Zero-point energy of ⁴⁰Ca¹²⁷I from local energies

The ²Σ⁺ state of ⁴⁰Ca¹²⁷I, not rotating and with electron spin ignored, is modelled in cm⁻¹ on the whole line by

H = −0.6712 d²/dx² + V, V = 19380y² − 400y³ + 1000y⁴, y = 1 − e⁻ˣ < 1.

Here x = 1.1(r − 2.892) for a bond length r in Å, and the reduced mass 30.392 u gives the kinetic coefficient K = 0.6712. V was fitted to CCSD(T)/def2-TZVPP energies from 2.59 to 3.21 Å (rms error 1 cm⁻¹ about its unrounded minimum) and made to keep a single well outside that range; the rounded numbers define H.

Enclose the lowest eigenvalue E₀, and test the spectroscopic formulas for ⁴⁰Ca¹²⁷I against it. All claims are about this model, not about experiment.

Bounds, including any figure marked "at least", are rounded outwards (lower ones down, upper ones up). Slacks and percentages come from the printed numbers.

Expanding, V = 19380(x² − 1.021x³ + 0.6659x⁴ + …). Perturbation theory then gives levels Y₀₀ + ωₑ(v + ½) − ωₑxₑ(v + ½)², with ωₑ = 2√(0.6712·19380) = 228.1039763, ωₑxₑ = 0.6405658 and Dunham's constant Y₀₀ = 0.0146568.

A Morse curve D(y − η)² has levels (2v + 1)√(KD)(1 − η) − K(v + ½)². With D = 19344.6 and η = 2.4×10⁻⁵, V minus that curve is about −1.114×10⁻⁵ + 0.9285y + 35.4y² − 400y³ + 1000y⁴, which is at least −0.006 (lowest at y = −0.011). So

E₀ ≥ √(0.6712·19344.6)·0.999976 − 0.6712/4 − 0.006 ≥ 113.77.

For A = d/dx + W(y), H = K A†A + U with U = V − KW² + K(1 − y)dW/dy, so E₀ ≥ min U. A linear W repeats the Morse comparison. A term wy² in W would cancel the −400y³ at w ≈ −1.75, and keeps U bounded below for |w| < √(1000/0.6712) = 38.6. Take

W = −0.5103 + 169.95y − 1.75y²,
U ≈ 113.8957 + 0.0006511y − 5.121y² − 0.7535y³ + 997.9y⁴.

U has minima 113.8892 at y = −0.050 and 113.8890 at y = 0.051, so E₀ ≥ 113.889. That removes 87% of the Morse bound's slack. It is still 0.017 under the best upper bound below, 113.9064338. In an uncertified grid solution the discarded K⟨A†A⟩ accounts for under 10⁻⁵ cm⁻¹, and the rest is the mean of U above the bound.

From above, take φ = exp(−169.48x − 170e⁻ˣ). Integrating by parts, 340⟨yⁿ⁺¹⟩ = (1.04 − n)⟨yⁿ⟩ + n⟨yⁿ⁻¹⟩, so ⟨y⟩ = 0.003059, ⟨y²⟩ = 0.00294153633, ⟨y³⟩ = 9.6876×10⁻⁶ and ⟨y⁴⟩ = 2.58989×10⁻⁵. The kinetic energy is 0.6712·169.48/2, and

E₀ ≤ ⟨H⟩ ≈ 56.8774880 + 57.0069741 − 0.0038750 + 0.0258989, at most 113.906486.

The local energy Hφ/φ ≈ 113.923 + 4.564y − 17.68y² − 400y³ + 1000y⁴ has variance σ² = 0.032059. Also V ≥ 19350(y − 6×10⁻⁵)² − 0.1, which puts E₁ above 340.2. Temple's inequality, E₀ ≥ ⟨H⟩ − σ²/(E₁ − ⟨H⟩), then lowers ⟨H⟩ by 0.032059/(340.2 − 113.906486) ≈ 0.0001417, to E₀ ≥ 113.906344.

Now multiply φ by a polynomial F(y). Any positive ψ gives Barta's bound E₀ ≥ min Hψ/ψ, which is the factorization with W = −ψ′/ψ; a linear program chooses F for it. Temple's bound uses the F of lowest energy (Ritz's). Each slack is the distance below 113.9064338, relative to the anharmonic shift |E₀ − ωₑ/2| = 0.146.

degree ≤ | Barta | slack | Temple | slack | Ritz (upper) | time
0 | 110.94 | 2030% | 113.906344 | 0.062% | 113.906486 | 200 ms
2 | 113.73 | 121% | 113.906347 | 0.059% | 113.906474 | 400 ms
4 | 113.892 | 9.9% | 113.9064337 | 6.8×10⁻⁵% | 113.9064338 | 500 ms
6 | 113.906359 | 0.051% | 113.9064337 | 6.8×10⁻⁵% | 113.9064338 | 1.4 s
8 | 113.9064306 | 0.0022% | 113.9064337 | 6.8×10⁻⁵% | 113.9064338 | 1.3 s

Barta's certificate for degree ≤ 4 is F = 1 − 0.00967y + 0.018y² + 0.598y³ + 0.24y⁴. Its local energy dips to 113.8923 at y = −0.053 and 113.8925 at y = 0.052, while φ has an rms width of 0.054 in y. Sturm's theorem shows that neither F nor (H − 113.892)(Fφ)/φ has a root with y ≤ 1.

Barta's bound passes Temple's for φ alone at degree 6. For ⁴⁰Ca¹²⁷I the best enclosure is 113.9064337 ≤ E₀ ≤ 113.9064338 cm⁻¹. Hence ωₑ/2 = 114.052 is too high by at least 0.14, ωₑ/2 − ωₑxₑ/4 = 113.8918 is too low by at least 0.014 and ωₑ/2 − ωₑxₑ/4 + Y₀₀ = 113.9065035 is too high by at least 6.9×10⁻⁵.

Gaps and ratios use the printed bounds unless stated. Intermediate decimals and uncertified values are each rounded from full precision, but the tested formulas use the printed constants. The final lower bound is the table's at degree 4, and the worked certificates are lower rungs.